Which excitation classes a density-matrix bound needs: formyl fluoride (CHOF), (8e, 7o)

The model geometry is planar Cs, with these bond lengths in Å: C–F 1.33; C–O 1.18; C–H 1.11. Angles: O–C–F 123°, H–C–F 110°. H is the Coulomb Hamiltonian of 8 electrons in the 7 natural orbitals of a ¹A′ CASSCF/cc-pVDZ solution, with 8 inner orbitals (8 a′) kept full. This finite model is defined by its integrals in double precision, and its lower bounds say nothing about the continuum.

Orbitals (Cs labels; main atomic weights):
1 (a″): F 2pπ
2 (a′): σ(C–O); O 2p 53%, C 2p 17%
3 (a′): σ(C–F); F 2p 61%, C 2p 22%
4 (a″): π(C–O); O 2p 66%, C 2p 31%
5 (a″): π*(C–O); C 2p 60%, O 2p 32%
6 (a′): σ*(C–F, C–O); C 2s 36%, C 2p 21%, F 2p 16%
7 (a′): σ*(C–O); C 2p 44%, O 2p 16%, non-valence 18%

The determinant Φ with occupations |2222000⟩ lies at −212.7596 hartree. E is H's lowest singlet eigenvalue, in millihartree (mEh) from there, and −E will be called the correlation energy. If operators are sorted by whether each index is filled or empty in Φ, which classes tighten the lower bound?

Energy bounds are rounded outwards (lower ones down, upper ones up). The gaps and percentages that follow come from the printed numbers.

⟨H⟩ is linear in the one- and two-electron density matrices (the moments), so its minimum under conditions that every state obeys is a lower bound, here certified in interval arithmetic. The minimizing moments are called the optimum. With annihilators a, occupations n = a†a and their total N, ⟨B†B⟩ ≥ 0 for any linear combination B of monomials aa (D), a†a† (Q) or a†a (G). For aaa (T1) or a†aa (T2), the three-electron terms cancel in ⟨B†B + BB†⟩ ≥ 0. The moments are spin-invariant, and obey the sum rules ⟨X(N − 8)⟩ = ⟨XS_z⟩ = 0 for X = 1 or a†a.

Full CI (254 ¹A′ functions) gives a state Ψ with the leading weights |2222000⟩ 0.950, |2220200⟩ 0.021, |2121101⟩ 0.0043, |2202020⟩ 0.0041, |2121110⟩ 0.0037, |1212110⟩ 0.0030 and occupations 1.994, 1.982, 1.977, 1.946, 0.059, 0.026, 0.016. Ψ proves E ≤ −101.003 and is numerically exact, so a lower bound's gap to that is its own slack. DQG gives E ≥ −105.49 in 0.08 s, a gap of 4.487 mEh, or 4.4% of the correlation energy.

Write o for an annihilator on the filled orbitals 1, 2, 3 and 4, and v for one on the empty 5, 6 and 7. The column Φ has ⟨B†B⟩, or ⟨B†B + BB†⟩, in Φ for a monomial B on distinct spin orbitals. Moments are uncertified. Barring one class of monomials from the B of DQG gives:
class | monomials | Φ | E ≥ without it | factor on the gap
oo (D) | C(8,2) = 28 | 1 | −108.01 | ×1.56
ov (D) | 8×6 = 48 | 0 | −105.92 | ×1.10
vv (D) | C(6,2) = 15 | 0 | −108.06 | ×1.57
o†o† (Q) | C(8,2) = 28 | 0 | −110.06 | ×2.02
o†v† (Q) | 8×6 = 48 | 0 | −108.26 | ×1.62
v†v† (Q) | C(6,2) = 15 | 1 | −108.88 | ×1.76
o†o (G) | 8×8 = 64 | 0 | −144.3 | ×9.65
o†v (G) | 8×6 = 48 | 0 | −312 | ×47.0
v†o (G) | 6×8 = 48 | 1 | −303 | ×45.0
v†v (G) | 6×6 = 36 | 0 | −154.0 | ×11.8

Without vv, the optimum violates D, for example on orbitals 4 [π(C–O)], 5 [π*(C–O)] and 6 [σ*(C–F, C–O)]. Take B₁ = a₄↓a₄↑, B₂ = a₅↓a₅↑ and B₃ = a₆↓a₆↑.
rounded mean of | Ψ | optimum
B₁†B₁ = n₄↑n₄↓ | 0.968 | 0.967
B₂†B₂ = n₅↑n₅↓ | 0.022 | 0.025
B₃†B₃ = n₆↑n₆↓ | 0.006 | 0.005
B₁†B₂ = a†₄↑a†₄↓a₅↓a₅↑ | −0.143 | −0.153
B₁†B₃ = a†₄↑a†₄↓a₆↓a₆↑ | −0.008 | −0.023
B₂†B₃ = a†₅↑a†₅↓a₆↓a₆↑ | 0.002 | −0.006
For B = B₁ + 5B₂ + 4B₃, the last column gives ⟨B†B⟩ = 0.967 + 25×0.025 + 16×0.005 − 10×0.153 − 8×0.023 − 40×0.006 = −0.282, against 0.200 in Ψ.

Without o†o†, the optimum violates Q, for example on orbitals 4 [π(C–O)] and 5 [π*(C–O)]. Take B₁ = a†₅↑a†₅↓ and B₂ = a†₄↑a†₄↓.
rounded mean of | Ψ | optimum
B₁†B₁ = (1−n₅↑)(1−n₅↓) = 1 − n₅↑ − n₅↓ + n₅↑n₅↓ | 0.963 | 0.958
B₂†B₂ = (1−n₄↑)(1−n₄↓) = 1 − n₄↑ − n₄↓ + n₄↑n₄↓ | 0.022 | 0.019
B₁†B₂ = a₅↓a₅↑a†₄↑a†₄↓ = a†₄↑a†₄↓a₅↓a₅↑ | −0.143 | −0.154
In the last column the cross term's size exceeds the Cauchy–Schwarz limit √(0.958×0.019) = 0.135. For B = B₁ + 5B₂, ⟨B†B⟩ = 0.958 + 25×0.019 − 10×0.154 = −0.107, against 0.083 in Ψ.

Without o†v, the optimum violates G, for example on orbitals 2 [σ(C–O)], 4 [π(C–O)], 5 [π*(C–O)] and 6 [σ*(C–F, C–O)]. Take B₁ = a†₅↑a₄↑, B₂ = a†₄↓a₅↓ and B₃ = a†₂↑a₆↑.
rounded mean of | Ψ | optimum
B₁†B₁ = n₄↑(1−n₅↑) = n₄↑ − n₄↑n₅↑ | 0.970 | 0.925
B₂†B₂ = (1−n₄↓)n₅↓ = n₅↓ − n₄↓n₅↓ | 0.026 | 0.051
B₃†B₃ = (1−n₂↑)n₆↑ = n₆↑ − n₂↑n₆↑ | 0.004 | 0.028
B₁†B₂ = a†₄↑a₅↑a†₄↓a₅↓ = a†₄↑a†₄↓a₅↓a₅↑ | −0.143 | −0.216
B₁†B₃ = a†₄↑a₅↑a†₂↑a₆↑ = −a†₂↑a†₄↑a₆↑a₅↑ | −0.019 | −0.136
B₂†B₃ = a†₅↓a₄↓a†₂↑a₆↑ = −a†₂↑a†₅↓a₆↑a₄↓ | 0.004 | −0.001
For B = B₁ + 2B₂ + 2B₃, the last column gives ⟨B†B⟩ = 0.925 + 4×0.051 + 4×0.028 − 4×0.216 − 4×0.136 − 8×0.001 = −0.175, against 0.474 in Ψ.

Now add one three-index class to DQG. An eigenvalue is the least value of a condition's mean square over B with coefficients of norm 1, here at the DQG optimum (– if above −10⁻⁵).
class | monomials | Φ | eigenvalue | E ≥ | gap closed
ooo (T1) | C(8,3) = 56 | 1 | – | −105.49 | 0%
oov (T1) | C(8,2)×6 = 168 | 0 | −0.0026 | −104.56 | 21%
ovv (T1) | 8×C(6,2) = 120 | 0 | −0.0018 | −104.93 | 12%
vvv (T1) | C(6,3) = 20 | 1 | – | −105.49 | 0%
o†oo (T2) | 8×C(8,2) = 224 | 0 | – | −105.49 | 0%
o†ov (T2) | 8×8×6 = 384 | 0 | −0.0024 | −104.26 | 27%
o†vv (T2) | 8×C(6,2) = 120 | 1 | – | −105.49 | 0%
v†oo (T2) | 6×C(8,2) = 168 | 1 | – | −105.49 | 0%
v†ov (T2) | 6×8×6 = 288 | 0 | −0.0022 | −104.74 | 17%
v†vv (T2) | 6×C(6,2) = 90 | 0 | – | −105.49 | 0%

Within o†ov, the DQG optimum violates T2, for example on orbitals 1 [F 2pπ], 2 [σ(C–O)], 4 [π(C–O)], 5 [π*(C–O)] and 6 [σ*(C–F, C–O)]. Take B₁ = a†₂↓a₆↑a₄↑, B₂ = a†₄↓a₅↑a₄↑ and B₃ = a†₁↓a₅↑a₁↑, with {B₁†, B₃} = 0 (braces are anticommutators).
rounded mean of | Ψ | DQG
{B₁†, B₁} = (1−n₂↓)n₄↑n₆↑ + n₂↓(1−n₄↑)(1−n₆↑) = n₂↓ − n₂↓n₄↑ − n₂↓n₆↑ + n₄↑n₆↑ | 0.0249 | 0.0273
{B₂†, B₂} = n₄↑(1−n₄↓)n₅↑ + (1−n₄↑)n₄↓(1−n₅↑) | 0.0009 | 0.0014
{B₃†, B₃} = n₁↑(1−n₁↓)n₅↑ + (1−n₁↑)n₁↓(1−n₅↑) | 0.0002 | 0.0006
{B₁†, B₂} = −[n₄↑ + (1−n₄↑)]a†₄↓a†₆↑a₅↑a₂↓ = −a†₄↓a†₆↑a₅↑a₂↓ | 0.0032 | 0.0058
{B₂†, B₃} = [n₅↑ + (1−n₅↑)]a†₁↓a†₄↑a₄↓a₁↑ = a†₁↓a†₄↑a₄↓a₁↑ | −0.0001 | −0.0011
For B = B₁ − 4B₂ − 3B₃, the last column gives ⟨B†B + BB†⟩ = 0.0273 + 16×0.0014 + 9×0.0006 − 8×0.0058 − 24×0.0011 = −0.0177, against 0.0131 in Ψ. Alone, this 3×3 block gives E ≥ −105.42, closing 1.6% of the gap.

Two classes in the same B also bring their cross terms. The best six of the 21 pairs within T1 or T2:
pair | their separate shares | E ≥ | gap closed
o†ov with v†vv | 27% and 0% | −103.28 | 49%
o†oo with v†ov | 0% and 17% | −103.43 | 46%
o†ov with v†ov | 27% and 17% | −103.62 | 42%
o†ov with v†oo | 27% and 0% | −103.70 | 40%
oov with ovv | 21% and 12% | −103.71 | 40%
o†vv with v†ov | 0% and 17% | −104.02 | 33%

Across o†ov and v†vv, the DQG optimum violates T2, for example on orbitals 3 [σ(C–F)], 4 [π(C–O)], 5 [π*(C–O)], 6 [σ*(C–F, C–O)] and 7 [σ*(C–O)]. Take B₁ = a†₅↑a₇↑a₆↑, B₂ = a†₄↑a₇↑a₃↑ and B₃ = a†₄↑a₆↑a₃↑.
rounded mean of | Ψ | DQG
{B₁†, B₁} = (1−n₅↑)n₆↑n₇↑ + n₅↑(1−n₆↑)(1−n₇↑) = n₅↑ − n₅↑n₆↑ − n₅↑n₇↑ + n₆↑n₇↑ | 0.0266 | 0.0290
{B₂†, B₂} = n₃↑(1−n₄↑)n₇↑ + (1−n₃↑)n₄↑(1−n₇↑) | 0.0086 | 0.0068
{B₃†, B₃} = n₃↑(1−n₄↑)n₆↑ + (1−n₃↑)n₄↑(1−n₆↑) | 0.0042 | 0.0034
{B₁†, B₂} = [n₇↑ + (1−n₇↑)]a†₄↑a†₆↑a₅↑a₃↑ = a†₄↑a†₆↑a₅↑a₃↑ | 0.0024 | 0.0019
{B₁†, B₃} = −[n₆↑ + (1−n₆↑)]a†₄↑a†₇↑a₅↑a₃↑ = −a†₄↑a†₇↑a₅↑a₃↑ | −0.0047 | −0.0057
{B₂†, B₃} = [n₃↑(1−n₄↑) − (1−n₃↑)n₄↑]a†₇↑a₆↑ = (n₃↑ − n₄↑)a†₇↑a₆↑ | 0.0043 | 0.0048
For B = B₁ − 2B₂ + 3B₃, the last column gives ⟨B†B + BB†⟩ = 0.0290 + 4×0.0068 + 9×0.0034 − 4×0.0019 − 6×0.0057 − 12×0.0048 = −0.0126, against 0.0094 in Ψ. Alone, this 3×3 block gives E ≥ −105.41, closing 1.8% of the gap.

Across o†oo and v†ov, the DQG optimum violates T2, for example on orbitals 2 [σ(C–O)], 3 [σ(C–F)], 4 [π(C–O)], 5 [π*(C–O)], 6 [σ*(C–F, C–O)] and 7 [σ*(C–O)]. Take B₁ = a†₄↓a₃↑a₂↑, B₂ = a†₅↓a₆↑a₂↑ and B₃ = a†₅↓a₇↑a₂↑.
rounded mean of | Ψ | DQG
{B₁†, B₁} = n₂↑n₃↑(1−n₄↓) + (1−n₂↑)(1−n₃↑)n₄↓ = n₄↓ + n₂↑n₃↑ − n₂↑n₄↓ − n₃↑n₄↓ | 0.0227 | 0.0245
{B₂†, B₂} = n₂↑(1−n₅↓)n₆↑ + (1−n₂↑)n₅↓(1−n₆↑) | 0.0085 | 0.0063
{B₃†, B₃} = n₂↑(1−n₅↓)n₇↑ + (1−n₂↑)n₅↓(1−n₇↑) | 0.0045 | 0.0045
{B₁†, B₂} = [n₂↑ + (1−n₂↑)]a†₃↑a†₅↓a₆↑a₄↓ = a†₃↑a†₅↓a₆↑a₄↓ | 0.0028 | 0.0044
{B₁†, B₃} = [n₂↑ + (1−n₂↑)]a†₃↑a†₅↓a₇↑a₄↓ = a†₃↑a†₅↓a₇↑a₄↓ | 0.0030 | 0.0034
{B₂†, B₃} = [n₂↑(1−n₅↓) − (1−n₂↑)n₅↓]a†₆↑a₇↑ = (n₂↑ − n₅↓)a†₆↑a₇↑ | −0.0043 | −0.0051
For B = B₁ − 3B₂ − 3B₃, the last column gives ⟨B†B + BB†⟩ = 0.0245 + 9×0.0063 + 9×0.0045 − 6×0.0044 − 6×0.0034 − 18×0.0051 = −0.0169, against 0.0275 in Ψ. Alone, this 3×3 block gives E ≥ −105.46, closing 0.7% of the gap.

From the best pair, classes are added according to the eigenvalue that they expose at the last optimum.
added | eigenvalue | spin-adapted operators | E ≥ | gap over −E | DQG gap closed | seconds
o†ov, v†vv | −0.0032 | 180 | −103.28 | 2.3% | 49% | 0.2
v†ov | −0.00088 | 288 | −102.912 | 1.9% | 57% | 0.4
v†oo | −0.00065 | 354 | −102.000 | 0.99% | 78% | 0.5
o†oo | −0.00027 | 442 | −101.399 | 0.39% | 91% | 0.9
o†vv | −0.00009 | 490 | −101.214 | 0.21% | 95% | 1.1
ooo, oov, ovv, vvv | not calculated | 637 | −101.213 | 0.21% | 95% | 1.3

With 28% of the operators, o†ov and v†vv bring 52% of what all of T1 and T2 bring.